Thermal correlation of the spin-½ Heisenberg model on the triangular tube at T = 4

The infinite triangular tube has sites A, B and C in each cell (x). With a bare letter meaning cell 0, the bonds of type 1 are the translates of A–A(1), B–B(1) and C–C(1); those of type 2 are the translates of A–B, A–C and B–C. Each site has Pauli matrices σ = (X, Y, Z), and H is the sum of σᵢ·σⱼ over bonds of type 1 and −(1/2) σᵢ·σⱼ over bonds of type 2. Bound ⟨Z₁Z₂⟩, where spin 1 is on A and spin 2 is on A(1), in any equilibrium state at temperature T = 4 that has all of H's symmetries.

Bounds are rounded outwards (lower ones down, upper ones up), unless marked "about". Gaps come from the printed numbers.

In equilibrium no local operator a can lower the free energy, which gives the energy–entropy balance ⟨a†[H,a]⟩/T ≥ ⟨a†a⟩ ln(⟨a†a⟩/⟨aa†⟩). The right side is convex, and so at least its tangent (1 + t)⟨a†a⟩ − c⟨aa†⟩ whenever c ≥ eᵗ.

Number the nearby sites 3 = A(−1), 4 = B, 5 = C, 6 = A(2), 7 = B(1), 8 = C(1). Then [H, Z₁] = −2iY₁X₂ − 2iY₁X₃ + 2iX₁Y₂ + 2iX₁Y₃ + iY₁X₄ − iX₁Y₄ + iY₁X₅ − iX₁Y₅, and so on. Symmetry, with complex conjugation, reduces the averages needed below to m₁ = ⟨Z₁Z₂⟩, m₂ = ⟨Z₂Z₃⟩, m₃ = ⟨Z₁Z₄⟩ and m₄ = ⟨Z₂Z₄⟩. Each inequality is scaled to whole numbers.

For a lower bound:
The positive operator (1 + X₂X₃)(1 + X₁X₃) gives 1 + 2m₁ + m₂ ≥ 0.
The positive operator (1 − X₂X₃)(1 − Y₂Y₃) gives 1 − 3m₂ ≥ 0.
Added with weights 3, 1, these make 4 + 6m₁ ≥ 0. So m₁ ≥ −2/3.

For an upper bound:
a = X₁X₂ + Y₁Y₂ + Z₁Z₂ has ⟨a†a⟩ = 3 − 6m₁, ⟨aa†⟩ = 3 − 6m₁ and ⟨a†[H,a]⟩ = −24m₁ + 24m₂ + 24m₃ − 24m₄, and with t = 0, c = 1 gives −m₁ + m₂ + m₃ − m₄ ≥ 0.
a = X₂ − X₁ + iY₁Z₂ − iZ₁Y₂ has ⟨a†a⟩ = 4 + 4m₁, ⟨aa†⟩ = 4 − 12m₁ and ⟨a†[H,a]⟩ = −16 − 40m₁ − 8m₂ + 24m₃ + 8m₄, and with t = −1/8, c = 23/26 gives −103 − 627m₁ − 52m₂ + 156m₃ + 52m₄ ≥ 0.
The positive operator (1 − X₁X₄)(1 − Y₁Y₄) gives 1 − 3m₃ ≥ 0.
Added with weights 50, 1, 67, these make −36 − 677m₁ − 2m₂ + 5m₃ + 2m₄ ≥ 0. As no m exceeds 1 in size, m₁ ≤ −27/677, about −0.040.

Imposing this for every a on k connected sites, at 12 equally spaced t up to ±1.375, with stationarity and positive density matrices on k + 1 sites, is a semidefinite program. Gaps are relative to the size of a 14-site cluster's uncertified −0.27.
k | shapes of k sites | unknown averages | m₁ ≥ | m₁ ≤ | gap | time
1 | 1 | 2 | −1.000 | 0.171 | 434% | 0.1 s
2 | 2 | 4 | −0.667 | −0.098 | 211% | 0.2 s
3 | 3 | 32 | −0.537 | −0.132 | 150% | 2 s

At k = 3, the range is [−0.667, 0.334] without the balance inequalities, [−0.667, −0.118] with only the negative t, [−0.537, −0.110] with only the positive t, and [−0.596, −0.127] with four t up to ±1.125. Leaving out stationarity gives [−0.539, −0.132]. At other temperatures, with the t spaced to suit, it is [−0.080, −0.056] at T = 16, [−0.211, −0.097] at T = 8, [−0.657, −0.143] at T = 2 and [−0.667, −0.152] at T = 1.